An exciton in a dielectric quantum well

Both carriers lie in the midplane of a slab of width L = 2, with 7/3 times its surroundings' permittivity, so v = 1/r + 2Σ 0.4ⁿ/√(r² + 4n²) over n ≥ 1. In excitonic units the relative motion in the continuum plane has H = −½∇² + V, with V = −v. Enclose E, the lowest level with angular momentum m = 0.

Bounds are rounded outwards (lower ones down, upper ones up), and coefficients so as to lower each tangent and raise the parabola. Gaps and percentages come from the printed numbers.

Near 0, v ≈ 1/r + 0.5108, and far out v ≈ (7/3)/r − (280/27)/r³. Since V ≥ −(7/3)/r, the Coulomb level with no nodes, n = 1/2, gives E ≥ −(7/3)²/(2·0.5²) = −98/9. V is convex in 1/r, so it lies above its tangent at r = 0.25, −0.502 − 1.002/r. Hence E ≥ −0.502 − 1.002²/(2·0.5²) ≥ −2.511. V is concave in r², so it lies below the parabola −2.084 + 0.6227r² that touches at r = 0.95. Its frequency is ω = √1.2454, so E ≤ −2.084 + ω ≤ −0.968.

The positive function ψ = (r + 9.8)^(2.254) exp(−2.23r) has
  Hψ/ψ = V − 2.48645 + 1/r + 5.14142/(r + 9.8) − 1.413258/(r + 9.8)².
Interval arithmetic shows that this exceeds −2.51 everywhere, so by Barta's theorem E does too.
Some values, each from the unrounded v:
r | r·v | V | tangent | parabola | Hψ/ψ
0.01 | 1.01 | −101 | −101 | −2.08 | −2.49
0.05 | 1.03 | −20.5 | −20.5 | −2.08 | −2.49
0.1 | 1.05 | −10.5 | −10.5 | −2.08 | −2.49
0.2 | 1.10 | −5.51 | −5.51 | −2.06 | −2.50
0.4 | 1.20 | −3.00 | −3.01 | −1.98 | −2.50
0.5 | 1.25 | −2.50 | −2.51 | −1.93 | −2.50
0.7 | 1.34 | −1.92 | −1.93 | −1.78 | −2.50
1 | 1.47 | −1.47 | −1.50 | −1.46 | −2.49
2 | 1.77 | −0.884 | −1.00 | 0.407 | −2.44

Temple's E ≥ ⟨H⟩ − variance/(ρ − ⟨H⟩) needs a floor ρ under all but one level of m = 0. The tangent at r = 1.8, with n = 3/2, gives −0.253 − 1.266²/(2·1.5²) ≥ −0.61. That is used as ρ. The trial φ = (1 − 0.1r)exp(−1.9r) has Hφ = (−1.99 + 0.1805r)exp(−1.9r) + (V + 1/r)φ, so ⟨H⟩ ≈ 2.011 − 4.505 = −2.494, the first term being kinetic, with variance 1.77e-4. Subtracting 1.77e-4/1.88 gives E ≥ −2.495.

Lehmann's and Ritz's bounds from (1 + (α − 2)r)exp(−αr), with a geometric sequence of α chosen afresh in each row. The moments (uncertified) are Ritz's, and the variance is that of the mixture with the highest Temple bound. Gaps are relative to the binding at the best upper bound.
functions | first α | ratio | ⟨r⟩ | ⟨v⟩ | variance | lower | upper | gap/binding | seconds, given the α
1 | 1.9 | – | 0.498 | 4.50 | 1.8e-4 | −2.494306 | −2.494211 | 3.8e-5 | 0.1
2 | 2.3 | 1.2 | 0.494 | 4.52 | 4.2e-6 | −2.4942861 | −2.4942848 | 5.2e-7 | 0.03

So −2.4942861 ≤ E ≤ −2.4942848. Half of the variance comes from r < 1.3 with one function, and from r < 1.3 with 2. Relative to the binding energy, the earlier lower bounds fall short of the best upper one by 337% (Coulomb), 0.67% (tangent) and 0.63% (Barta).

Some low levels:
m, level | tangent | parabola | lower | upper
0, 1 | −2.511 | −0.968 | −2.4943 | −2.4942
1, 1 | −0.61 | −0.428 | −0.5745 | −0.5744
0, 2 | −0.61 | −0.242 | −0.5425 | −0.5424
2, 1 | −0.3182 | −0.242 | −0.3038 | −0.3037
1, 2 | −0.3182 | −0.1526 | −0.2751 | −0.2750
0, 3 | −0.3182 | −0.1027 | −0.2609 | −0.2608
So 2p lies at least 0.0319 below 2s, with which 1/r makes it degenerate. The first two s levels' upper bounds give binding energies in the ratio 4.6, against 9 for 1/r.